Order of two Bloch levels at Γ in an orthorhombic lattice with space group P2₁2₁2₁

A particle in the infinite continuum has H = −∇² + V, with

V = 1.5 C₁ + C₂ + 2.5 C₃ + 1.5 C₄
C₁ = sin x cos y
C₂ = sin y cos z
C₃ = cos x cos y cos z
C₄ = sin x sin y sin z

The coordinates are the phases bᵢ·r of the cell's reciprocal basis, so ∇² = ∂x² + 0.75∂y² + 1.25∂z², with energies in units of ħ²b₁²/2m. Reciprocal vectors G = (h, j, l) have integer entries, and |G|² = h² + 0.75j² + 1.25l².

At Bloch vector k = (0, 0, 0), sector A is even under (x, y, z) → (−x + π, −y, z + π), and odd under (−x, y + π, −z + π). Sector B is odd under (−x + π, −y, z + π) and (−x, y + π, −z + π). Bound their lowest levels, E_A and E_B, and Δ = E_B − E_A.

Bounds are rounded outwards (lower ones down, upper ones up). Percentages, and bounds on Δ for this V, come from the printed numbers.

Term by term V ≥ −(1.5×1 + 1×1 + 2.5×1 + 1.5×1) = −6.5, and subdividing the cell proves V ≥ v = −3.1.

Sector A has symmetrized waves of kinetic energy 0.75, 1, 1.75, …, of which twelve are needed.

function | kinetic energy t | mean square
f₁ = cos y | 0.75 | 1/2
f₂ = sin x | 1 | 1/2
f₃ = sin y sin z | 2 | 1/4
f₄ = cos x cos z | 2.25 | 1/4
f₅ = sin x sin y cos z | 3 | 1/8
f₆ = sin x cos 2y | 4 | 1/4
f₇ = sin 2y cos z | 4.25 | 1/4
f₈ = cos 2x cos y | 4.75 | 1/4
f₉ = cos x cos 2y cos z | 5.25 | 1/8
f₁₀ = sin x sin 2y sin z | 5.25 | 1/8
f₁₁ = cos 2x sin y sin z | 6 | 1/8
f₁₂ = sin 2x cos y cos z | 6 | 1/8

C₁f₁ = (1/2) f₂ + (1/2) f₆
C₂f₁ = (1/2) f₇
C₃f₁ = (1/2) f₄ + (1/2) f₉
C₄f₁ = (1/2) f₁₀
Vf₁ = 0.75 f₂ + 1.25 f₄ + 0.75 f₆ + 0.5 f₇ + 1.25 f₉ + 0.75 f₁₀
C₁f₂ = (1/2) f₁ − (1/2) f₈
C₂f₂ = f₅
C₃f₂ = (1/2) f₁₂
C₄f₂ = (1/2) f₃ − (1/2) f₁₁
Vf₂ = 0.75 f₁ + 0.75 f₃ + f₅ − 0.75 f₈ − 0.75 f₁₁ + 1.25 f₁₂

So f₁ has energy θ = 0.75, and squared couplings (after normalization) w₂ = 0.75² = 0.5625, w₄ = 1.25²/2 = 0.78125, w₆ = 0.75²/2 = 0.28125, w₇ = 0.5²/2 = 0.125, w₉ = 1.25²/4 = 0.390625 and w₁₀ = 0.75²/4 = 0.140625. Orthogonal to f₁ and f₂, H ≥ t + v ≥ 1.75 − 3.1 = −1.35. So E = −1.43 is a lower bound if the Schur complement of H − E on f₁ and f₂ is nonnegative. Each other function lowers that by at most the product of its couplings over t + v − E, which leaves 1/2 × [[a, b], [b, c]], with
a = 2.18 − 0.78125/0.58 − 0.28125/2.33 − 0.125/2.58 − 0.53125/3.58 ≥ 0.515
c = 2.43 − 0.28125/0.33 − 0.25/1.33 − 0.28125/3.08 − 0.53125/4.33 ≥ 1.175
b = 0.75
As a > 0 and ac ≥ b², E_A ≥ −1.43. From above, f₁ + u f₂ has energy (0.75 + 1.5 u + u²)/(1 + u²), and u = −0.85 gives E_A ≤ 0.12.

Sector B starts at t = 0.75, 1.25, 1.75, …, of which twelve are needed.

function | t | mean square
g₁ = sin y | 0.75 | 1/2
g₂ = cos z | 1.25 | 1/2
g₃ = cos x cos y | 1.75 | 1/4
g₄ = sin x sin z | 2.25 | 1/4
g₅ = sin x cos y cos z | 3 | 1/8
g₆ = sin x sin 2y | 4 | 1/4
g₇ = cos 2y cos z | 4.25 | 1/4
g₈ = sin x cos 2y sin z | 5.25 | 1/8
g₉ = cos x sin 2y cos z | 5.25 | 1/8
g₁₀ = sin y cos 2z | 5.75 | 1/4
g₁₁ = cos x cos y cos 2z | 6.75 | 1/8
g₁₂ = sin x sin y sin 2z | 6.75 | 1/8

C₁g₁ = (1/2) g₆
C₂g₁ = (1/2) g₂ − (1/2) g₇
C₃g₁ = (1/2) g₉
C₄g₁ = (1/2) g₄ − (1/2) g₈
Vg₁ = 0.5 g₂ + 0.75 g₄ + 0.75 g₆ − 0.5 g₇ − 0.75 g₈ + 1.25 g₉
C₁g₂ = g₅
C₂g₂ = (1/2) g₁ + (1/2) g₁₀
C₃g₂ = (1/2) g₃ + (1/2) g₁₁
C₄g₂ = (1/2) g₁₂
Vg₂ = 0.5 g₁ + 1.25 g₃ + 1.5 g₅ + 0.5 g₁₀ + 1.25 g₁₁ + 0.75 g₁₂

Here θ = 0.75, and w₂ = 0.5² = 0.25, w₄ = 0.75²/2 = 0.28125, w₆ = 0.75²/2 = 0.28125, w₇ = 0.5²/2 = 0.125, w₈ = 0.75²/4 = 0.140625 and w₉ = 1.25²/4 = 0.390625. Keeping g₁ and g₂, with E = −1.69 below 1.75 − 3.1:
a = 2.44 − 0.28125/0.84 − 0.28125/2.59 − 0.125/2.84 − 0.53125/3.84 ≥ 1.814
c = 2.94 − 0.78125/0.34 − 0.5625/1.59 − 0.125/4.34 − 0.53125/5.34 ≥ 0.16
b = 0.5
As a > 0 and ac ≥ b², E_B ≥ −1.69. From above, g₁ + u g₂ has energy (0.75 + u + 1.25 u²)/(1 + u²), and u = −0.62 gives E_B ≤ 0.45.

So far −1.81 ≤ Δ ≤ 1.88, which leaves the order open. Now let P project on a sector's n functions of least kinetic energy, listed above or not. Ritz's upper bound ignores the rest. Schur's lower bound keeps the couplings to them, but lowers V to −3.1 among them. Aronszajn's lowers W = V + 3.1 ≥ 0 to WP(PWP)⁻¹PW, and also bounds the second level, which Temple's inequality needs.

sector | n | Ritz (upper) | Schur | Aronszajn | Temple | (upper − best lower)/splitting | time
A | 1 | 0.75 | −2.35 | −2.12 | no bound | 1118% | 5 ms
A | 3 | 0.12 | −1.47 | −1.20 | no bound | 514% | 5 ms
A | 7 | −0.17 | −0.56 | −0.50 | −1.76 | 129% | 5 ms
A | 18 | −0.353 | −0.374 | −0.372 | −0.459 | 7.4% | 6 ms
A | 40 | −0.3645 | −0.3676 | −0.3674 | −0.3901 | 1.1% | 10 ms
A | 88 | −0.366891 | −0.366916 | −0.366915 | −0.367275 | 0.0094% | 22 ms
A | 195 | −0.36691204 | −0.36691214 | −0.36691214 | −0.36691453 | 3.9×10⁻⁵% | 84 ms
B | 1 | 0.75 | −1.97 | −1.87 | no bound | 1021% | 5 ms
B | 3 | 0.25 | −1.11 | −1.11 | no bound | 530% | 4 ms
B | 7 | 0.10 | −0.38 | −0.28 | −11.99 | 148% | 5 ms
B | 18 | −0.052 | −0.151 | −0.140 | −0.720 | 34% | 6 ms
B | 40 | −0.1073 | −0.1111 | −0.1109 | −0.1614 | 1.4% | 10 ms
B | 88 | −0.110254 | −0.110288 | −0.110287 | −0.111165 | 0.013% | 24 ms
B | 195 | −0.11028313 | −0.11028325 | −0.11028325 | −0.11028802 | 4.7×10⁻⁵% | 0.1 s

Hence 0.25662879 ≤ Δ ≤ 0.25662901, and A is lower. Among all the levels at this k (uncertified), E_A is band 2 and E_B is band 3.

First-order perturbation theory gives Δ = 0, missing the splitting. Second order gives 0.75 − 0.5625/0.25 − 0.78125/1.5 − 0.28125/3.25 − 0.125/3.5 − 0.53125/4.5 ≈ −2.261 for A, which is provably too low, by about 738% of |Δ|. For B it gives 0.75 − 0.25/0.5 − 0.28125/1.5 − 0.28125/3.25 − 0.125/3.5 − 0.53125/4.5 ≈ −0.178, which is provably too low, by about 26% of |Δ|.

By Hellmann–Feynman, ⟨C⟩ is a level's slope in that term's amplitude. Every term has mean 0 in f₁ and g₁. The means in the converged states are uncertified, and the last column is proved.

term | mean in state A | in state B | Δ without the term
C₁ | −0.50 | −0.21 | [−0.0968, −0.0967]
C₂ | −0.12 | −0.43 | [0.528, 0.529]
C₃ | −0.22 | −0.24 | [0.239, 0.240]
C₄ | −0.08 | −0.10 | [0.271, 0.272]

Removing C₁ reverses the order.